Density-matrix conditions for a seven-site cluster with nine bonds in the Hubbard model

The seven sites have one orbital each, and the nine bonds are 1–2–3–4–5, 1–4, 1–5, 1–6, 3–6 and 3–7. The Hamiltonian is H = −t Σ hᵢⱼ + U Σ nᵢ↑nᵢ↓, where hᵢⱼ = Σσ (c†ᵢσ cⱼσ + h.c.) hops along a bond. Here t = 1 and U = 8, so energies are in units of t.

We bound E₀, the lowest energy of this finite lattice model with seven electrons and any spin, by minimizing ⟨H⟩ under conditions that every two-electron density matrix obeys. The dual solutions are verified in interval arithmetic.

Bounds are rounded outwards (lower ones down, upper ones up). Gaps, gains and their percentages come from the printed numbers.

The one-electron levels are −2.859, −1.135, −0.356, 0, 0.541, 1.250 and 2.560, so seven free electrons leave an open shell, with one in the orbital at 0. The best determinant found gives E₀ ≤ −1.916 and a Lanczos vector of spin 1/2 over 1225 determinants gives E₀ ≤ −2.420, a correlation energy of 0.504.

Averaged over spin rotations and the symmetry (2↔6), the one- and two-electron density matrices have 437 distinct entries, which fix ⟨H⟩ and are tied by ⟨Σnᵢ⟩ = 7 and ⟨c†c(Σnᵢ − 7)⟩ = 0. Condition D asks for ⟨A†A⟩ ≥ 0 for every combination A of products cc, which gives blocks of 28 singlet and 21 triplet pairs. Alone, it lets all 21 electron pairs take the ground state of two electrons with the one-body terms divided by 6. That energy is at least −0.7951 for a singlet and −0.6658 for a triplet, so E₀ ≥ 21×(−0.7951) = −16.6971. This puts 5.90 electrons in one orbital.

Q does the same for c†c†, and G for c†c less a constant, with 49 charge and 49 spin operators. T1 and T2 ask for ⟨A†A + AA†⟩ ≥ 0 with A made of ccc or of c†cc, in which three-electron terms cancel; T2 has 343 spin-½ and 147 spin-3/2 operators. Symmetry splits the blocks further.

conditions | largest block | seconds | E₀ ≥ | gap/correlation energy
DQ | 22 | 0.1 | −4.210 | 355%
DG | 37 | 0.2 | −2.990 | 113%
DQG | 37 | 0.3 | −2.920 | 99%
DQG + T1 | 76 | 0.5 | −2.646 | 45%
DQG + T2 terms within a bond | 48 | 0.3 | −2.900 | 95%
DQG + T2 terms on any two sites | 99 | 0.5 | −2.644 | 44%
DQG + T1 + T2 | 234 | 5.0 | −2.523 | 20%
DQG at Sᶻ = ½, without the spin average | 73 | 1.8 | −2.852 | 86%

The optima found violate the missing conditions by these lowest eigenvalues, for A with a unit vector of coefficients over distinct products of spin orbitals.

optimum | Q (singlet, triplet) | G (charge, spin) | T1 (spin ½, 3/2) | T2 (spin ½, 3/2)
D | −2.3, −2.3 | −4.3, −15 | −2.4, −2.4 | −15, −15
DQ | imposed | −0.59, −0.59 | −0.22, −0.18 | −0.68, −0.70
DG | −0.050, −0.0062 | imposed | −0.12, −0.054 | −0.18, −0.099
DQG | imposed | imposed | −0.11, −0.057 | −0.16, −0.098
DQG + T1 | imposed | imposed | imposed | −0.033, −0.050

A most violated T2 operator at the DQG optimum has 6%, 63% and 31% of its weight on one, two and three sites. Of the 0.397 that T1 and T2 gain together, T1 alone brings 69% and T2 within bonds 5%. Taking one block out of DQG lowers its unrounded bound by 0.308 for G's spin block, 0.103 for G's charge block, 0.077 for D's singlets and 0.070 for Q's singlets, and by under 0.001 for D's triplets or Q's triplets. Some of the uncertified optimal moments compare with the symmetry-averaged trial state's as follows.

moment | DQ | DQG | all five | trial state
⟨n₁⟩ | 1.002 | 0.999 | 1.005 | 1.012
⟨n₂⟩ | 1.009 | 1.004 | 1.004 | 1.004
⟨n₃⟩ | 1.001 | 1.003 | 1.000 | 0.998
⟨n₄⟩ | 0.989 | 0.995 | 0.993 | 0.990
⟨n₅⟩ | 0.990 | 0.993 | 0.995 | 0.994
⟨n₁↑n₁↓⟩ | 0.042 | 0.047 | 0.053 | 0.052
⟨n₂↑n₂↓⟩ | 0.033 | 0.032 | 0.034 | 0.033
⟨n₃↑n₃↓⟩ | 0.042 | 0.057 | 0.057 | 0.051
⟨n₄↑n₄↓⟩ | 0.030 | 0.037 | 0.039 | 0.038
⟨n₅↑n₅↓⟩ | 0.029 | 0.033 | 0.031 | 0.029
⟨h₁₂⟩ | 0.759 | 0.564 | 0.586 | 0.602
⟨h₁₄⟩ | 0.346 | 0.355 | 0.308 | 0.281
⟨h₁₅⟩ | 0.509 | 0.562 | 0.365 | 0.183
⟨h₂₃⟩ | 0.533 | 0.525 | 0.495 | 0.467
⟨h₃₄⟩ | 0.405 | 0.505 | 0.431 | 0.334
⟨S₁·S₂⟩ | −0.603 | −0.319 | −0.369 | −0.429
⟨S₁·S₄⟩ | −0.092 | −0.012 | −0.057 | −0.062
⟨S₁·S₅⟩ | −0.311 | −0.296 | −0.105 | 0.061
⟨S₂·S₃⟩ | −0.316 | −0.254 | −0.271 | −0.294
natural occupation 3 | 1.514 | 1.239 | 1.258 | 1.276
natural occupation 4 | 0.985 | 0.993 | 0.999 | 1.000
natural occupation 5 | 0.488 | 0.775 | 0.757 | 0.725

As the electron number N varies, the first three rungs give these lower bounds.

N | best determinant | trial spin | E₀ ≤ | DQ | DG | DQG | last gap/correlation energy
3 | −4.896 | 1/2 | −5.685 | −6.138 | −5.792 | −5.770 | 11%
4 | −4.758 | 0 | −5.786 | −6.720 | −6.050 | −6.020 | 23%
5 | −4.318 | 1/2 | −5.365 | −6.847 | −5.924 | −5.862 | 47%
6 | −3.338 | 0 | −4.377 | −6.363 | −5.286 | −5.175 | 77%
7 | −1.916 | 1/2 | −2.420 | −4.210 | −2.990 | −2.920 | 99%
8 | 4.668 | 0 | 3.903 | 1.896 | 1.603 | 3.030 | 114%
9 | 11.576 | 1/2 | 10.962 | 9.514 | 7.502 | 10.379 | 95%